Building the Kantorovich potential of four electrons on 10 sites of a simple cubic lattice

A finite lattice model has four electrons, at most one per site. The sites are A (0,0,0), B (1,0,0), C (2,0,0), D (1,1,0), E (2,1,0), F (1,0,1), G (2,0,1), H (1,1,1), J (1,0,2), K (2,0,2). The softened Coulomb pair energy 200/√(r² + 1) is rounded to w = 141, 115, 100, 89, 82, 76, 67 at squared distances r² = 1, 2, 3, 4, 5, 6, 8. The mean occupations are ρ = A 0.2, B 0.3, C 0.2, D 0.9, E 0.3, F 0.4, G 0.3, H 0.9, J 0.3, K 0.2. A plan is a mixture of configurations (lists of occupied sites) with these means, and V is the least mean repulsion of any plan. No quantum state with these occupations has less.

The pair energies are
    B   C   D   E   F   G   H   J   K
A 141  89 115  82 115  82 100  82  67
B     141 141 115 141 115 115  89  82
C         115 141 115 141 100  82  89
D             141 115 100 141  82  76
E                 100 115 115  76  82
F                     141 141 141 115
G                         115 115 141
H                             115 100
J                                 141

Given any potential u on the sites, call a configuration's repulsion minus its sum of u its net energy. If c is the lowest of the 210 net energies, averaging gives V ≥ c + Σ u_i ρ_i. Start from the potential of ρ less the one unit of charge nearest the site (its own first), rounded: u = A 287, B 357, C 314, D 359, E 325, F 372, G 328, H 367, J 283, K 262. The lowest is BEHJ, with c = 625 − 357 − 325 − 367 − 283 = −707, so V ≥ −707 + 1362.7 = 655.7.

If every lowest configuration has at most k electrons in a set S, but ρ(S) > k, raising u on S by δ gains δ(ρ(S) − k), until a fuller configuration ties. Each step scans many sets for an S with a large gain. It lists the configurations that are lowest, then one that ties with them soonest and its present net energy.
1. S = DFGHJK has ρ = 3 but gets 2 from BEHJ. BDHK has 3 there, at 655 − 357 − 359 − 367 − 262 = −690, so δ = 17. Now u = (287, 357, 314, 376, 325, 389, 345, 384, 300, 279), c = −741, V ≥ 672.7.
2. S = DEH has ρ = 2.1 but gets 2 from BDHK, BEHJ, DFGH. DEFH has 3 there, at 753 − 376 − 325 − 389 − 384 = −721, so δ = 20. Now u = (287, 357, 314, 396, 345, 389, 345, 404, 300, 279), c = −781, V ≥ 674.7.
3. S = AC has ρ = 0.4 but gets none from BDHK, BEHJ, DEFH, DFGH. ADGH has 1 there, at 653 − 287 − 396 − 345 − 404 = −779, so δ = 2. Now u = (289, 357, 316, 396, 345, 389, 345, 404, 300, 279), c = −781, V ≥ 675.5.
4. S = ABDFJ has ρ = 2.1 but gets 2 from ADGH, BDHK, BEHJ, CDHJ, DEFH, DFGH. DEFJ has 3 there, at 655 − 396 − 345 − 389 − 300 = −775, so δ = 6. Now u = (295, 363, 316, 402, 345, 395, 345, 404, 306, 279), c = −793, V ≥ 676.1.
5. S = ABCF has ρ = 1.1 but gets 1 from ADGH, BDHK, BEHJ, CDHJ, DEFH, DEFJ, DFGH. CDFH has 2 there, at 727 − 316 − 402 − 395 − 404 = −790, so δ = 3. Now u = (298, 366, 319, 402, 345, 398, 345, 404, 306, 279), c = −796, V ≥ 676.4.

The lowest configurations can now be mixed into ρ, and such a plan attains the bound:
probability | configuration | repulsion | sum of u
0.2 | ADGH | 115 + 82 + 100 + 100 + 141 + 115 = 653 | 1449
0.2 | BDHK | 141 + 115 + 82 + 141 + 76 + 100 = 655 | 1451
0.1 | BEHJ | 115 + 115 + 89 + 115 + 76 + 115 = 625 | 1421
0.1 | CDFH | 115 + 115 + 100 + 115 + 141 + 141 = 727 | 1523
0.1 | CDHJ | 115 + 100 + 82 + 141 + 82 + 115 = 635 | 1431
0.1 | DEFH | 141 + 115 + 141 + 100 + 115 + 141 = 753 | 1549
0.1 | DEFJ | 141 + 115 + 82 + 100 + 76 + 141 = 655 | 1451
0.1 | DFGH | 115 + 100 + 141 + 141 + 141 + 115 = 753 | 1549
Hence V = 0.2·653 + 0.2·655 + 0.1·625 + 0.1·727 + 0.1·635 + 0.1·753 + 0.1·655 + 0.1·753 = 676.4, which is 125.22 below the mean field, Σ_{i<j} w_ij ρ_i ρ_j = 801.62. Relative to that 125.22, the gap was 17% initially, 3.0% after step 1, 0.72% after step 3 and 0.24% after step 4.